Choosing moments to bound the energy of a 14-site piece of the square lattice in the attractive Hubbard model

The sites, with one orbital each, lie on a square grid:

                     1   2
 3   4   5   6   7   8   9
10  11      12  13  14

The 17 nearest-neighbour bonds are 1–2, 3–4–…–9, 10–11, 12–13–14, 1–8, 2–9, 3–10, 4–11, 6–12, 7–13 and 8–14. The Hamiltonian is H = −t Σ hᵢⱼ + U Σ nᵢ↑nᵢ↓, where hᵢⱼ = Σσ (c†ᵢσ cⱼσ + h.c.) hops along a bond. Here t = 1 and U = −4, so energies are in units of t.

E₀ is the lowest energy of this finite lattice model with 13 electrons. Which of 10 families of constraints raise a lower bound on it most?

Bounds are rounded outwards (lower ones down, upper ones up). Unless stated otherwise, gaps and percentages come from the printed numbers.

The one-electron levels are ±2.668, ±2.183, ±1.857, ±1.131, ±0.549, ±0.298 and 0 (twice), so 13 free electrons leave an open shell, with one in the two orbitals at 0, at a total of −17.37. With the interaction, the best determinant found gives E₀ ≤ −32.215, and a matrix-product state of bond dimension 200 gives E₀ ≤ −33.554. Their difference, 1.339, serves as the correlation energy.

A ground state chosen with total Sᶻ = ½ makes the matrix ⟨A†B⟩ positive semidefinite for A, B in any list of operators, and has ⟨A†(Σnᵢ − 13)⟩ = ⟨A†(Sᶻ − ½)⟩ = 0, so the least ⟨H⟩ under these conditions is a lower bound. The first list has 1, cᵢσ, nᵢ, nᵢ↑nᵢ↓, cᵢ↑cᵢ↓, the spins Sᵢ and their adjoints. Averaging over the four permutations of the sites that preserve H leaves 914 unknown moments, and the bound is −41.371, which up to rounding is the free value plus U for six pairs. No state has the optimal moments found. They make site 13 empty, single and double with probabilities p₀ = 0.500, p₁ = 0.000 and p₂ = 0.500, for which Cauchy–Schwarz limits √(⟨h₇,₁₃⟩² + ⟨h₁₂,₁₃⟩² + ⟨h₁₃,₁₄⟩²) to √(8p₁)(√p₀ + √p₂) = 0.00, yet they have √(0.188² + 1.392² + 1.370²) = 1.96.

At site 4 the equations of motion are
  [c₄↑, H] = −c₃↑ − c₅↑ − c₁₁↑ − 4n₄↓c₄↑,
  [n₄↓c₄↑, H] = −4n₄↓c₄↑ − (n₄↓c₃↑ − S⁻₄c₃↓ + c†₃↓c₄↑c₄↓) − (n₄↓c₅↑ − S⁻₄c₅↓ + c†₅↓c₄↑c₄↓) − (n₄↓c₁₁↑ − S⁻₄c₁₁↓ + c†₁₁↓c₄↑c₄↓).
They suggest some of these 10 candidates, each taken together with adjoints, spin-rotated images and i ↔ j:
- Hubbard operators: nᵢ↓cᵢ↑ on the 14 sites
- hops: Σσ c†ᵢσ cⱼσ on the 17 bonds
- triplet pairs: cᵢ↑cⱼ↑ on the 17 bonds
- charge-dressed electrons: nᵢcⱼ↑ on the 17 bonds
- pair-dressed holes: c†ⱼ↓cᵢ↑cᵢ↓ on the 17 bonds
- spin twists: Sᵢ×Sⱼ on the 17 bonds
- distant pair dressings: c†ₖ↓cᵢ↑cᵢ↓ on the 19 pairs i, k two bonds apart
- distant pairs: cᵢσ cₖσ′ on the 19 pairs i, k two bonds apart
- two-site density matrices: ρ ⪰ 0 on the 17 bonds
- stationarity conditions: ⟨[H, A†B]⟩ = 0, true of any eigenstate, for A and B of the form cᵢ↑ or nᵢ↓cᵢ↑

Each round tries every candidate left. The table gives the share of the remaining gap that it closes, and the best is kept. A row ends when its family is kept, and too large means over 3500 moments. Nothing tried in round 3 reaches 2%, so we stop there. Figures for sets whose bounds aren't printed use unrounded values.

candidate | round 1 | round 2 | round 3
Hubbard operators | 74%
hops | 23% | 0% | too large
triplet pairs | 0% | 0% | 0%
charge-dressed electrons | 0% | 19%
pair-dressed holes | 0% | 10% | too large
spin twists | 0% | 0% | <0.1%
distant pair dressings | 0% | 17% | too large
distant pairs | 0% | 0% | too large
two-site density matrices | 29% | 0.2% | 0.2%
stationarity conditions | 0% | 0.2% | 0.4%

round | added | moments | largest block | seconds for the kept set | E₀ ≥ | gap/correlation energy
1 | Hubbard operators | 1318 | 35 | 0.7 | −35.575 | 151%
2 | charge-dressed electrons | 3010 | 50 | 8.2 | −35.199 | 123%

The charge-dressed electrons work together with the Hubbard operators: they raise the bound by under 0.001 in round 1, but by 0.376 in round 2. Once the Hubbard operators are in, the gain from two-site density matrices falls from 2.269 to 0.003.

Here are some uncertified moments of the optima found, beside the symmetry-averaged trial state's.

moment | round 1 | round 2 | trial state
⟨n₁⟩ | 0.879 | 0.893 | 0.496
⟨n₂⟩ | 0.957 | 0.979 | 1.238
⟨n₃⟩ | 0.882 | 0.894 | 1.128
⟨n₄⟩ | 0.962 | 0.953 | 0.933
⟨n₅⟩ | 0.946 | 0.945 | 1.019
⟨n₁↑n₁↓⟩ | 0.363 | 0.366 | 0.170
⟨n₂↑n₂↓⟩ | 0.382 | 0.388 | 0.525
⟨n₃↑n₃↓⟩ | 0.361 | 0.365 | 0.480
⟨n₄↑n₄↓⟩ | 0.365 | 0.352 | 0.322
⟨n₅↑n₅↓⟩ | 0.381 | 0.369 | 0.358
⟨h₁₂⟩ | 0.988 | 0.979 | 0.916
⟨h₁₈⟩ | 0.748 | 0.761 | 0.638
⟨h₃₄⟩ | 0.803 | 0.812 | 0.738
⟨h₃,₁₀⟩ | 0.968 | 0.957 | 0.864
⟨h₄₅⟩ | 1.011 | 1.008 | 0.975

The mean occupations per one-electron orbital, each rounded on its own, are:

level | round 1 | round 2 | trial state
−2.668 | 1.955 | 1.946 | 1.869
−2.183 | 1.911 | 1.920 | 1.849
−1.857 | 1.863 | 1.891 | 1.791
−1.131 | 1.704 | 1.738 | 1.756
−0.549 | 1.373 | 1.369 | 1.521
−0.298 | 1.157 | 1.125 | 1.209
0.000 | 0.808 | 0.824 | 0.733
0.298 | 0.606 | 0.569 | 0.505
0.549 | 0.432 | 0.390 | 0.406
1.131 | 0.210 | 0.190 | 0.222
1.857 | 0.099 | 0.090 | 0.152
2.183 | 0.044 | 0.073 | 0.151
2.668 | 0.030 | 0.051 | 0.104

With the multipliers checked in interval arithmetic, the families kept give −35.199 ≤ E₀ ≤ −33.554. For other values of U, here is the bracket with the first list and Hubbard operators, and the share of it that one more family closes. Families that would need 1800 moments or more in the original model are left out.

U | −8 | −2 | 1 | 2 | 4 | 8 | 16
E₀ ≤ | −54.670 | −24.473 | −14.618 | −12.473 | −9.554 | −6.670 | −4.657
E₀ ≥ | −57.291 | −25.648 | −15.154 | −13.648 | −11.575 | −9.291 | −7.414
triplet pairs | 0% | 0% | 0% | 0% | 0% | 0% | 0%
spin twists | 0% | 0% | 0% | 0% | 0% | 0% | 0%
two-site density matrices | 11% | 0% | 0% | 0% | 0.2% | 11% | 37%
stationarity conditions | 0.3% | 0.1% | 0.1% | 0.1% | 0.2% | 0.3% | 0.3%